Particular solutions in a notched hexagon

The vertices are A(0, 0), B(3, 0), C(5, 2), D(3, 2), E(4, 3) and F(0, 3), anticlockwise. Enclose the lowest eigenvalues of the continuum −∇² with hard walls.

Bounds are rounded outwards (lower ones down, upper ones up), and the relative error ε is rounded up.

In polar coordinates about a corner, with θ = 0 on the next side and continuous across the polygon, write [ν] = J_ν(1.37r) sin νθ. If ν is a multiple of 180°/angle, this vanishes on both adjacent sides. The sum u of the terms below solves −∇²u = 1.37²u exactly, and is fitted to be small on the walls. Every fit starts from an accurate finite-element estimate of the level.

corner | angle | terms | r, θ at (1.6, 1.4) | value there
A | 90° | −4.82[2] + 6.35[4] | 2.126, 41.2° | −2.1094
B | 135° | −1.72[4/3] − 1.82[8/3] − 4.53[4] | 1.980, 90.0° | −0.2331
C | 45° | 0.42[4] | 3.453, 10.0° | 0.1005
D | 315° | 1.06[4/7] + 1.09[8/7] − 1.53[12/7] − 3.87[16/7] + 0.94[20/7] + 3.63[24/7] − 7.4[4] | 1.523, 158.2° | 1.6210
E | 45° | −7.12[4] | 2.884, 33.7° | −1.3847
F | 90° | 6.18[2] + 3.74[4] | 2.263, 45.0° | 3.0048

side | u at its midpoint, corner by corner | proved bound on its size along the side
AB | 0.145 − 3.319 + 1.009 + 2.209 = 0.044 | 0.12
BC | 2.419 + 0.131 − 2.536 = 0.014 | 0.12
CD | 3.100 − 1.456 − 1.676 = −0.032 | 0.094
DE | 2.446 − 1.811 − 0.018 − 0.592 = 0.025 | 0.039
EF | −2.049 + 1.319 − 0.132 + 0.892 = 0.030 | 0.031
FA | −0.794 + 0.031 + 3.436 − 2.638 = 0.035 | 0.063

On the disc of radius 1.4 about (1.6, 1.4), the angular mean of u is 0.999 J₀(1.37r), whose square integrates to 0.999²π×1.4²(J₀² + J₁²), with J₀ = 0.271 and J₁ = 0.581 at the rim. So ‖u‖ ≥ 1.58. Then ε = (wall maximum)√area/‖u‖ ≤ 0.12√11.5/1.58 ≤ 0.26, and Moler–Payne puts a level between 1.37²/(1 ± ε), in [1.48, 2.54]. It is λ₁, since finite elements prove λ₂ ≥ 4.23. Longer sums, with the wavenumber refitted, give:

terms | relative error ε | lower | upper | time
24 | 0.0079 | 1.934 | 1.965 | 0.2 s
32 | 0.0016 | 1.9464 | 1.9527 | 0.3 s
40 | 0.00042 | 1.9487 | 1.9504 | 0.3 s
48 | 0.00012 | 1.94932 | 1.94980 | 0.6 s

With one corner left out and all 40 terms placed at the others, ε is 0.71 without D (ν = 4/7), 0.019 without B (ν = 4/3), 0.00053 without F (ν = 2), 0.00048 without C (ν = 4), 0.00048 without E (ν = 4) and 0.00046 without A (ν = 2).

Higher levels are enclosed in the same way, and numbered by finite-element bounds on their neighbours.

level | the one before ≤ | the next ≥ | ε, 48 terms | enclosure
2 | 1.95 | 5.25 | 0.00024 | 4.2933 to 4.2954
3 | 4.30 | 7.15 | 0.00023 | 5.3235 to 5.3261
4 | 5.33 | 8.26 | 7.6×10⁻⁵ | 7.2625 to 7.2637